A lower bound on the ⁴P energy of In⁴⁴⁺ from three moments of the distance between electrons

In In⁴⁴⁺, N = 5 electrons move around a fixed nucleus of charge Z = 49. In atomic units their nonrelativistic Hamiltonian is H = Σ h_i + Σ 1/r_ij, with h = −½∇² − Z/r and the second sum over the 10 pairs. We bound E, the lowest energy with total spin S = 3/2, orbital angular momentum L = 1 and even parity, in the continuum and not just in a basis set. H conserves those and the z components of S and L, so we fix them all. States and levels of H always mean those of this sector. Working is shown rounded, but the final bounds have been verified in interval arithmetic from the exact integrals. Bounds on E are rounded outwards, and the windows between them come from the printed numbers. Some other working uses unrounded values, so its last digits may not match, and a number printed as zero may only be small.

Shells and pairs
The levels of h are −Z²/2n², which is −1200.5 for the K shell (1s) and −300.125 for the L shell (2s and 2p). Call everything orthogonal to them external, or X. There h ≥ −Z²/18 = −133.4. The lowest occupation of the shells is K²L³, with a one-electron energy of −(11/8)Z² = −3301.375. Its only ⁴P term comes from the configuration 1s² 2s 2p².

The mean of any function of r₁₂ in a pair state is a combination of the direct and exchange radial integrals F^k and G^k of its k-th Legendre component. For Z = 1 these are:
integral | r₁₂ | 1/r₁₂ | 1/r₁₂²
F⁰(1s,1s) | 35/16 | 5/8 | 2/3
F⁰(1s,2s) | 1007/162 | 17/81 | 0.09007
G⁰(1s,2s) | −896/19683 | 16/729 | 512/10935
F⁰(1s,2p) | 2549/486 | 59/243 | 0.08833
G¹(1s,2p) | −896/2187 | 112/2187 | 256/3645
F⁰(2s,2s) | 2167/256 | 77/512 | 4/105
F⁰(2s,2p) | 2001/256 | 83/512 | 17/420
G¹(2s,2p) | −837/256 | 45/512 | 3/56
F⁰(2p,2p) | 1815/256 | 93/512 | 11/210
F²(2p,2p) | −165/256 | 45/512 | 2/21

They scale as 1/Z, Z and Z². Here are the pair states at Z = 49, with the mean number of pairs that the ⁴P term has in each.
pair | number | integrals | ⟨r₁₂⟩ | ⟨1/r₁₂⟩ | ⟨1/r₁₂²⟩
1s² ¹S | 1 | F⁰ | 0.04464 | 30.62 | 1601
1s2s ¹S | 1/2 | F⁰ + G⁰ | 0.1259 | 11.36 | 328.7
1s2s ³S | 3/2 | F⁰ − G⁰ | 0.1278 | 9.209 | 103.8
1s2p ¹P° | 1 | F⁰ + (1/3)G¹ | 0.1043 | 12.73 | 268.3
1s2p ³P° | 3 | F⁰ − (1/3)G¹ | 0.1098 | 11.06 | 155.9
2s² ¹S | 0 | F⁰ | 0.1728 | 7.369 | 91.47
2s2p ¹P° | 0 | F⁰ + (1/3)G¹ | 0.1373 | 9.379 | 140.1
2s2p ³P° | 2 | F⁰ − (1/3)G¹ | 0.1818 | 6.508 | 54.31
2p² ¹S | 0 | F⁰ + (2/5)F² | 0.1394 | 10.62 | 217.2
2p² ³P | 1 | F⁰ − (1/5)F² | 0.1473 | 8.039 | 80.03
2p² ¹D | 0 | F⁰ + (1/25)F² | 0.1442 | 9.073 | 134.9
The pairs 2s² ¹S and 2p² ¹S have the same symmetry. The element between them, −G¹(2s,2p)/√3, is 0.03852 for r₁₂ and −2.486 for 1/r₁₂.

The upper bound
Summed over the pairs, the repulsion is 30.62 + (1/2)·11.36 + (3/2)·9.209 + 12.73 + 3·11.06 + 2·6.508 + 8.039 = 117.1, so the hydrogenic state has the energy −3184.3. With Z − q in place of Z in its orbitals, it has −(11/8)(Z² − q²) + 2.390(Z − q). That is least at q = 0.869, and gives E ≤ −3185.3. Hydrogenic orbitals with the separate charges 48.6 for 1s, 47.7 for 2s and 46.7 for 2p, made orthogonal in order of n, give E ≤ −3186.0.

A first lower bound
Bazley's inequality says that 1/r₁₂ ≥ Π(Π r₁₂ Π)⁻¹Π for any projector Π on pair states. For each pair we may choose Π according to where the other electrons are, since that commutes with everything that acts on the pair. Take Π to project on the KK, KL or LL pair states, whichever makes the number of K electrons 2. The resulting Hamiltonian conserves the occupation of the shells. With two K electrons, each pair within the K and L shells keeps a repulsion of 1/⟨r₁₂⟩. The exception is 2s² ¹S with 2p² ¹S, whose 2 × 2 matrix has to be inverted. That gives them 6.169 and 7.643, with −1.704 between them. All other pairs keep nothing.

In K²L³ the repulsion kept is 22.40 + (1/2)·7.941 + (3/2)·7.826 + 9.592 + 3·9.105 + 2·5.502 + 6.788 = 92.8, which gives an energy of −3208.6. In K²L²X, the K and L electrons must have spin 1. Of such terms, 1s² 2s 2p ³P° keeps the least repulsion, 22.40 + (1/2)·7.941 + (3/2)·7.826 + (1/2)·9.592 + (3/2)·9.105 + 5.502 = 62.1. In the same way, each other occupation that occurs in the sector has a floor under its energy.
occupation | one-electron energy ≥ | lowest term | repulsion kept | floor
K²L²X | −3134.6 | 1s² 2s 2p ³P° | 62.1 | −3072.6
K²LX² | −2967.9 | 1s² 2s ²S | 38.1 | −2929.8
KL⁴ | −2401.0 | – | 0 | −2401.0
KL³X | −2234.3 | – | 0 | −2234.3
KL²X² | −2067.5 | – | 0 | −2067.5
L⁵ | −1500.6 | – | 0 | −1500.6
L⁴X | −1333.9 | – | 0 | −1333.9
L³X² | −1167.2 | – | 0 | −1167.2
Of the remaining occupations that symmetry doesn't rule out, K²X³ has the lowest floor, −2778.8.
Every floor is higher, so E ≥ −3208.6.

Spending the spare energy
The other occupations have energy to spare, and we can trade it for more repulsion in the lowest one. Write V = 1/r₁₂, W = Π(Π r₁₂ Π)⁻¹Π and Q = 1 − Π. Bazley's inequality loses Δ = ΠVΠ − W. For any operator Y, expanding (1 − r₁₂Y)†V(1 − r₁₂Y) ≥ 0 gives V ≥ Y + Y† − Y†r₁₂Y. With Y = (1 − τ)W + τVΠ, that is V ≥ ΠVΠ − (1 − τ)²Δ + τ(QVΠ + ΠVQ). The last term takes the pair out of Π, and we remove it by completing a square with any κ > 0:
V ≥ ΠVΠ − (1 − τ)²Δ − τ²σ²/κ − κQ, where σ² = ΠV²Π − (ΠVΠ)².
The best τ is Δκ/(Δκ + σ²), which recovers τΔ. In return, a pair that is outside Π now attracts with strength κ. We use this only where the other electrons' shells are those of K²L³ less a pair in Π, with its own κ and τ for KK, KL and LL pairs, and keep Bazley's inequality elsewhere.

For example, 1s2p ³P° has Δ = 11.06 − 1/0.1098 = 1.96 and σ² = 155.9 − 11.06² = 33.5. For small κ a class of pairs recovers about κΔ²/σ². Summed over the pairs:
pairs | Δ | σ² | Δ²/σ²
KK | 8.22 | 663 | 0.10
KL | 12.8 | 335 | 0.49
LL | 3.26 | 39.3 | 0.27

Each other occupation pays for every pair whose removal leaves the same shells as removing a pair from K²L³. Its spare energy, the height of its floor above −3208.6, has to cover both that payment and the gain in the bound.
occupation | spare energy | payment
K²L²X | 136.0 | 2κ_KL + 2κ_LL
K²LX² | 278.8 | κ_LL
KL⁴ | 807.6 | 4κ_KK + 6κ_KL
KL³X | 974.3 | κ_KK + 3κ_KL
KL²X² | 1141 | κ_KL
L⁵ | 1708 | 10κ_KK
L⁴X | 1875 | 4κ_KK
L³X² | 2041 | κ_KK

The occupation with the least to spare for each payment is K²L²X. A unit of its spare energy buys at first 0.49/2 = 0.24 from KL pairs or 0.27/2 = 0.14 from LL pairs. It pays nothing for KK pairs, so only the other occupations limit κ_KK. We optimize the prices in several forms, to two digits, and note which occupation has the least left over.
form | κ_KK | κ_KL | κ_LL | least left over | gain
all equal | 31 | 31 | 31 | K²L²X | 11.6
only KK pairs | 170 | 0 | 0 | L⁵ | 5.6
only KK and KL pairs | 100 | 61 | 0 | K²L²X | 13.5
only KK and LL pairs | 160 | 0 | 63 | K²L²X | 8.2
all free | 130 | 44 | 16 | K²L²X | 15.0

The proof
KK pairs: σ²/κ is 663/130 = 5.10, so take τ = 0.62 ≈ 8.22/(8.22 + 5.10). The loss is 0.38²·8.22 + 0.62²·5.10 = 3.15.
KL pairs: σ²/κ is 335/44 = 7.62, so take τ = 0.63 ≈ 12.8/(12.8 + 7.62). The loss is 0.37²·12.8 + 0.63²·7.62 = 4.77.
LL pairs: σ²/κ is 39.3/16 = 2.46, so take τ = 0.57 ≈ 3.26/(3.26 + 2.46). The loss is 0.43²·3.26 + 0.57²·2.46 = 1.40.
So K²L³ keeps a repulsion of 117.1 − 9.3 = 107.8, for an energy of −3193.6. After paying, the lowest other floors are −3072.6 − 2·44 − 2·16 = −3192.6 for K²L²X, −2401.0 − 4·130 − 6·44 = −3185.0 for KL⁴ and −2929.8 − 16 = −2945.8 for K²LX².

Result
−3193.7 ≤ E ≤ −3186.0. The window of 7.7 is 6.6% of the hydrogenic state's repulsion, where Bazley's inequality alone left 22.6.